BHe⁶⁺ at a bond length of 0.2: a short moment bootstrap, with its complete proof

An electron moves around two fixed nuclei on the z axis: A, of charge 5, at z = −0.1, and B, of charge 2, at z = 0.1. The boron nucleus is A, not B. The electron's distances are a from A and b from B. E is the ground-state energy. In atomic units, without the constant Coulomb energy between A and B,
  H = −∇²/2 + V, with V = −5/a − 2/b.
A large variational calculation gives a computed E, which guides the searches but is not used in the proofs. The task is to bound E from both sides without a basis set, by a proof that can be checked by hand.

The configurations are |a − b| ≤ 0.2 ≤ a + b. Let c = (a² + b² − 0.04)/(2ab), the cosine of the angle between the directions to A and B. The lowest state is unique and has no nodes, so it is a function of a and b. With Δ = ∇²,
  |∇a|² = 1, |∇b|² = 1, ∇a·∇b = c, Δa = 2/a, Δb = 2/b.

Let ψ be the lowest state, ⟨X⟩ the mean of X with weight |ψ|², and g = ∇ ln ψ. For any function f, ⟨f(H − E)⟩ = 0, which after integrating by parts reads
  ⟨f|g|²/2 + f(V − E) − Δf/4⟩ = 0.
For any vector field Y, integrating by parts gives
  ⟨Y·g + div Y/2⟩ = 0,
where div(h∇v) = ∇h·∇v + hΔv. Here Y and ∇f must stay bounded near the charges, have no jumps, and grow at most like a power, so that no boundary term is left. The bootstrap keeps a few of these identities, forgets that they come from a wave function, and allows any probability distribution of the configuration and of g that satisfies them. The bound is the lowest energy of any allowed distribution. An identity that this distribution already satisfies can't improve it alone. One that it violates may not either, if other distributions tie with it. To prove a bound, add the identities with multipliers, so that f and Y become sums. Completing the square in g gives
  ⟨f(V − E) − Δf/4 + div Y/2 − |Y|²/(2f)⟩ ≤ 0, provided that f ≥ 0.
So if the function in these brackets is nowhere negative with E₀ in place of E, then (E − E₀)⟨f⟩ ≥ 0, and E ≥ E₀. “Proved” means that this was verified rigorously for all configurations by Bernstein subdivision. Proved bounds are rounded outwards, the window comes from the printed bounds, and its percentage is rounded up. Limits are for ε → 0⁺, and a vanishing probability can still add to a mean that is large there. The distributions are rounded, so they meet even the kept identities only to within about 3% of their terms.

Each round scans a list of 18 simple identities for single additions, taking each f with its matching Y. It also looks for groups, by adding all the identities up to some degree and, if they gain, dropping the least useful in turn. It sets aside additions that gain too little, are numerically doubtful, or would bring more than 6 new identities or 10 in all. Of the rest it keeps the one with the largest estimate of ln(old gap/new gap)/(n + 1), even if another has a better bound. Here n is the number of identities added, and the gap is to the computed E. Any other additions shown are picked afterwards, and only if their bounds are worse and don't nearly tie. The tests on the distributions also come afterwards, and play no part in the choice.

Start with (1), (2) and (3):
  (1) f = 1: ⟨|g|²⟩/2 − 5⟨1/a⟩ − 2⟨1/b⟩ − E = 0.
  (2) Y = ∇a: ⟨∇a·g⟩ + ⟨1/a⟩ = 0.
  (3) Y = ∇b: ⟨∇b·g⟩ + ⟨1/b⟩ = 0.
With f = 1 and Y = 5∇a + 2∇b, E ≥ −24.5 is proved.
The allowed distribution with the lowest energy is about this one (computed), which no wave function has:
  probability 1 at a = 0.5, b = 0.7 (on the axis, on the side of A), with g = −5∇a − 2∇b
  probability 5.6ε at a = 0.2 + ε, b = ε (at B), with g = −5∇a − 2∇b
  probability 5ε at a = ε, b = 0.2 + ε (at A), with g = −5∇a − 2∇b

Round 1. Some of the candidate identities, tested on this distribution with E = −24.5:
  (4) f = b: ⟨b|g|²⟩/2 − ⟨1/b⟩/2 − 2 − 5⟨b/a⟩ − E⟨b⟩ = 0.
    Here the left side is 17.2 − 3.5 − 2.0 − 12.0 + 17.2 ≈ 16.9.
  (5) Y = b∇a: ⟨b∇a·g⟩ + ⟨b/a⟩ + ⟨c⟩/2 = 0.
    Here the left side is −4.90 + 2.40 + 0.50 ≈ −2.00.
  (6) Y = b∇b: ⟨b∇b·g⟩ + 3/2 = 0.
    Here the left side is −4.90 + 1.50 ≈ −3.40.
  (7) Y = a∇a: ⟨a∇a·g⟩ + 3/2 = 0.
    Here the left side is −3.50 + 1.50 ≈ −2.00.
  (8) f = a: ⟨a|g|²⟩/2 − ⟨1/a⟩/2 − 5 − 2⟨a/b⟩ − E⟨a⟩ = 0.
    Here the left side is 12.3 − 3.5 − 5.0 − 3.7 + 12.3 ≈ 12.4.
  (9) Y = a∇b: ⟨a∇b·g⟩ + ⟨a/b⟩ + ⟨c⟩/2 = 0.
    Here the left side is −3.50 + 1.83 + 0.50 ≈ −1.17.
  (10) f = ab: ⟨ab|g|²⟩/2 − ⟨a/b⟩/2 − ⟨b/a⟩/2 − 2⟨a⟩ − 5⟨b⟩ − ⟨c⟩/2 − E⟨ab⟩ = 0.
    Here the left side is 8.58 − 0.92 − 1.20 − 1.00 − 3.50 − 0.50 + 8.58 ≈ 10.04.
  (11) Y = ab∇a: ⟨ab∇a·g⟩ + 3⟨b⟩/2 + ⟨ac⟩/2 = 0.
    Here the left side is −2.45 + 1.05 + 0.25 ≈ −1.15.
  (12) Y = ab∇b: ⟨ab∇b·g⟩ + 3⟨a⟩/2 + ⟨bc⟩/2 = 0.
    Here the left side is −2.45 + 0.75 + 0.35 ≈ −1.35.
  (13) f = b²: ⟨b²|g|²⟩/2 − 3/2 − 5⟨b²/a⟩ − 2⟨b⟩ − E⟨b²⟩ = 0.
    Here the left side is 12.0 − 1.5 − 5.9 − 1.4 + 12.0 ≈ 15.2.
  (14) Y = b²∇a: ⟨b²∇a·g⟩ + ⟨b²/a⟩ + ⟨bc⟩ = 0.
    Here the left side is −3.43 + 1.18 + 0.70 ≈ −1.55.
  (15) Y = b²∇b: ⟨b²∇b·g⟩ + 2⟨b⟩ = 0.
    Here the left side is −3.43 + 1.40 ≈ −2.03.
Adding identities to those kept so far would give (computed):
  (4), (5), (6) and (7): E ≥ −21.1
  (7), (8) and (9): E ≥ −23.1
  (10), (11) and (12): no gain (meaning under about 1% of what is left to gain)
  (13), (14) and (15): E ≥ −23.5
Keep (4), (5), (6) and (7). Leaving one of them out would give, for example (computed):
  (4), (5) and (6) alone: E ≥ −23.1
  (4), (5) and (7) alone: E ≥ −21.4
With none left out, the optimum is near f = 1 + 1.3b and Y = (3.67 − 2.41a + 13.1b)∇a + (2.97 − 2.34b)∇b.
One more round was tried, but did not end in a better proved bound. The best bound proved along the way, by Bernstein subdivision, is E ≥ −21.13, with f = 1 + 1.27b and Y = (3.68 − 2.4a + 13b)∇a + (2.96 − 2.4b)∇b.

No short proof is found for E₀ = −21.2 or −21.3, so settle for E₀ = −21.6. Try larger and larger scales for the multipliers, rounding them to whole numbers one at a time and optimizing the rest again. The shortest proof found has f = 4 + 6b and Y = (15 − 10a + 57b)∇a + (12 − 8b)∇b. Then
  Δf = 12/b
  div Y = 30/a + 24/b − 54 + 114b/a + 57c
  |Y|² = (15 − 10a + 57b)² + (12 − 8b)² + 2c(12 − 8b)(15 − 10a + 57b)
  U = f(V − E₀) − Δf/4 + div Y/2 = −5/a + 1/b + 47.4 + 27b/a + 129.6b + 28.5c
No term of f is negative, so it remains to show that 2fU ≥ |Y|². Multiply by D = 50ab, which is positive:
  2DU = −57 + 100a − 500b + 1425a² + 4740ab + 4125b² + 12960ab²
  D|Y|² = −360 + 240a − 1128b + 9000a² + 18290ab + 9912b² − 6000a³ + 13200a²b + 69900ab² + 28200b³ + 9000a³b − 79800a²b² + 169650ab³ − 22800b⁴
  N = D(2fU − |Y|²) = 132 + 160a − 1214b − 3300a² + 1270ab + 3588b² + 6000a³ − 4650a²b + 10380ab² − 3450b³ − 9000a³b + 79800a²b² − 91890ab³ + 22800b⁴
Put a = 1/5 − v/5 + w and b = v/5 + w, with 0 ≤ v ≤ 1 and w ≥ 0. Then
  N = 80 − 155.6v − 1658w + 433.04v² + 3422.4vw + 7486w² − 641.424v³ − 3189.36v²w − 6226.8vw² + 16422w³ + 325.584v⁴ + 2055.84v³w − 912v²w² − 14916vw³ + 1710w⁴
Rounding each coefficient down gives N ≥ Q, where
  Q = 80 − 156v − 1660w + 433v² + 3420vw + 7480w² − 642v³ − 3190v²w − 6230vw² + 16400w³ + 325v⁴ + 2050v³w − 912v²w² − 15000vw³ + 1710w⁴
    = 80(1 − 11w)²(1 − v)² + 73v²(1 − 10w)²(1 − v) + 22w(1 − v)(2 − 25w)² + 2vw²(1 − v)(1984 + 625v³w) + (1 − v)²(3v + 6w + 286v² + 6962vw² + 1250w³ + 1250vw³ + 1250v²w³ + 1250v³w³) + v + 6w + 24v²w + 1400w³ + 39v⁴ + 590v³w + 1710w⁴ + 338v³w²
In the final forms, every term is a product of squares and of factors that are nonnegative in the allowed ranges, so N ≥ 0 everywhere, and E ≥ −21.6.

For an upper bound, try ψ = P exp(−S), with S = α(a + b) and P a polynomial. With the parameters optimized (computed), a constant polynomial gives −19.702.
For one more term in it, 13 candidates are tried. The best, and a few of those that do clearly worse, would give:
  b: −20.426
  ab: −19.708
  b²: −20.516
Keep b².
The other 12 are tried for the next term, and are listed in the same way:
  b: −20.576
  ab: −20.522
  (a − b)³: −20.524
  (a − b)²: −20.517
Keep b.

Take S = 9(a + b)/2 and P = 1 + 8b² + 2b. By the variational principle E ≤ ⟨WP² + |∇P|²/2⟩/⟨P²⟩, where ⟨X⟩ is now the mean of X with weight exp(−2S). Here
  W = V + ΔS/2 − |∇S|²/2 = −1/(2a) + 5/(2b) − 81(1 + c)/4
  P² = 1 + 4b + 20b² + 32b³ + 64b⁴
  |∇P|²/2 = 2 + 32b + 128b²
Put a = 0.1(λ + μ) and b = 0.1(λ − μ). The volume element is proportional to λ² − μ², with μ from −1 to 1 and λ from 1 to ∞. Every integrand is then a polynomial times exp(−kλ), and the integrals Aₙ of λⁿ exp(−kλ) obey Aₙ = A₀ + nAₙ₋₁/k.
With the exact means, ⟨P²⟩ ≈ 3.87401 and ⟨WP² + |∇P|²/2⟩ ≈ −79.6997, which proves E ≤ −20.572.

Together, −21.6 ≤ E ≤ −20.572, a window of 1.028. The continuum starts at 0, so the state is bound, and the window is at most 5.0% of its binding energy.